A ground-state bootstrap for the cluster chain in a field

Each site n ∈ ℤ has a spin ½, with Pauli matrices Xₙ, Yₙ, Zₙ, and

H = Σₙ [−XₙZₙ₊₁Xₙ₊₂ − 0.25 Zₙ].

Without a trial state, bound ⟨Zₙ⟩ and the energy per site, e, in every translation-invariant ground state.

Bounds are rounded outwards (lower ones down, upper ones up). Widths and percentages come from the printed bounds.

A ground state is stationary and no local operator A can lower its energy, so ⟨[H, A]⟩ = 0 and ⟨A†[H, A]⟩ ≥ 0. Here

[H, Xₙ] = 2i(−0.25Yₙ − Xₙ₋₁YₙXₙ₊₁),
[H, Yₙ] = 2i(0.25Xₙ − Xₙ₋₂Zₙ₋₁Zₙ + Xₙ₋₁XₙXₙ₊₁ − ZₙZₙ₊₁Xₙ₊₂),
[H, Zₙ] = 2i(Xₙ₋₂Zₙ₋₁Yₙ + YₙZₙ₊₁Xₙ₊₂).

A semidefinite program over locally translation-invariant density matrices on four spins gives only ⟨Zₙ⟩ ≥ −1. Each line adds one equation, or the real part of one inequality, rescaled and with its strings translated to the origin. It was picked for its gain and brevity, from up to 12 violated ones tried at that step. Its value at the previous optimum and the program's new bound follow. Any last steps that gained almost nothing are left out.
- A = 2X₁X₂ + iX₁Y₂ − 2Y₁Y₂: ⟨17Z₁ − 4Z₁Z₂ − 8X₁X₃ + 36X₁Z₂X₃ − 8Z₁X₂Z₃X₄⟩ ≥ 4 (was −21.00), and now ⟨Zₙ⟩ ≥ −0.898.
- A = X₁X₂ − Y₁Y₂: ⟨Z₁ + 2X₁Z₂X₃⟩ ≥ 0 (was −0.02), and now ⟨Zₙ⟩ ≥ −0.895.

Starting afresh from e ≤ 1.031:
- A = X₁ + 2iY₁: ⟨5Z₁ − 16X₁X₃ + 52X₁Z₂X₃⟩ ≥ 4 (was −55.42), and now e ≤ 0.188.
- A = Z₁ + Z₂ + 2Z₁Z₂: ⟨2X₁X₃ + 5X₁Z₂X₃ + X₁Z₂X₃Z₄ + Z₁X₂Z₃X₄⟩ ≥ 0 (was −5.04), and now e ≤ 0.151.
- A = X₁Y₂ + Y₁X₂ + iY₁Y₂: ⟨5Z₁ − 2Z₁Z₂ + 12X₁Z₂X₃ − 4X₁Z₂X₃Z₄ − 4Z₁X₂Z₃X₄⟩ ≥ 2 (was −9.52), and now e ≤ −0.010.
No short condition was found that clearly improves ⟨Zₙ⟩ ≤ 1.

The state may be averaged over complex conjugation and over the Pauli strings that commute with H, which settles many equations. With the remaining ones that fit the window (for single strings A within it), and the inequalities of all A on k adjacent spins, the bounds are as follows. Where a smaller program happened to certify slightly more, the tables keep its bound. Widths are those of e, relative to the estimate |e| ≈ 1.01568 from the trial state below.

spins | k | equations | ⟨Zₙ⟩ | e | width / |e| | time
3 | 1 | 0 | −0.971 to 1 | −1.031 to 0.001 | 102% | 0.07 s
4 | 2 | 0 | −0.889 to 1 | −1.031 to −0.083 | 93% | 0.09 s
5 | 3 | 6 | 0.103 to 0.149 | −1.0176 to −1.0137 | 0.38% | 0.4 s
6 | 4 | 30 | 0.103 to 0.149 | −1.0176 to −1.0137 | 0.38% | 9 s

A matrix-product state of bond dimension 16 has ⟨Zₙ⟩ = 0.1260 and proves e ≤ −1.01568. On six spins:

conditions | ⟨Zₙ⟩
equations only | −0.770 to 0.770
equations, k = 1 | −0.630 to 0.770
equations, k = 2 | −0.508 to 0.770
equations, k = 3 | 0.103 to 0.149
equations, k = 4 | 0.103 to 0.149
e ≤ −1.01568 only | 0.097 to 0.201
equations, k = 4, e ≤ −1.01568 | 0.124 to 0.149

The interval from commutators, of width 0.046, is 2.3 times narrower than the one from the trial energy, of width 0.104. On six spins positivity alone gives e ≥ −1.0176, and commutators add nothing to these digits. Without a trial state, the best bounds are 0.103 ≤ ⟨Zₙ⟩ ≤ 0.149 and −1.0176 ≤ e ≤ −1.0137. They come from the first table's row for six spins. The programs' certificates are not printed.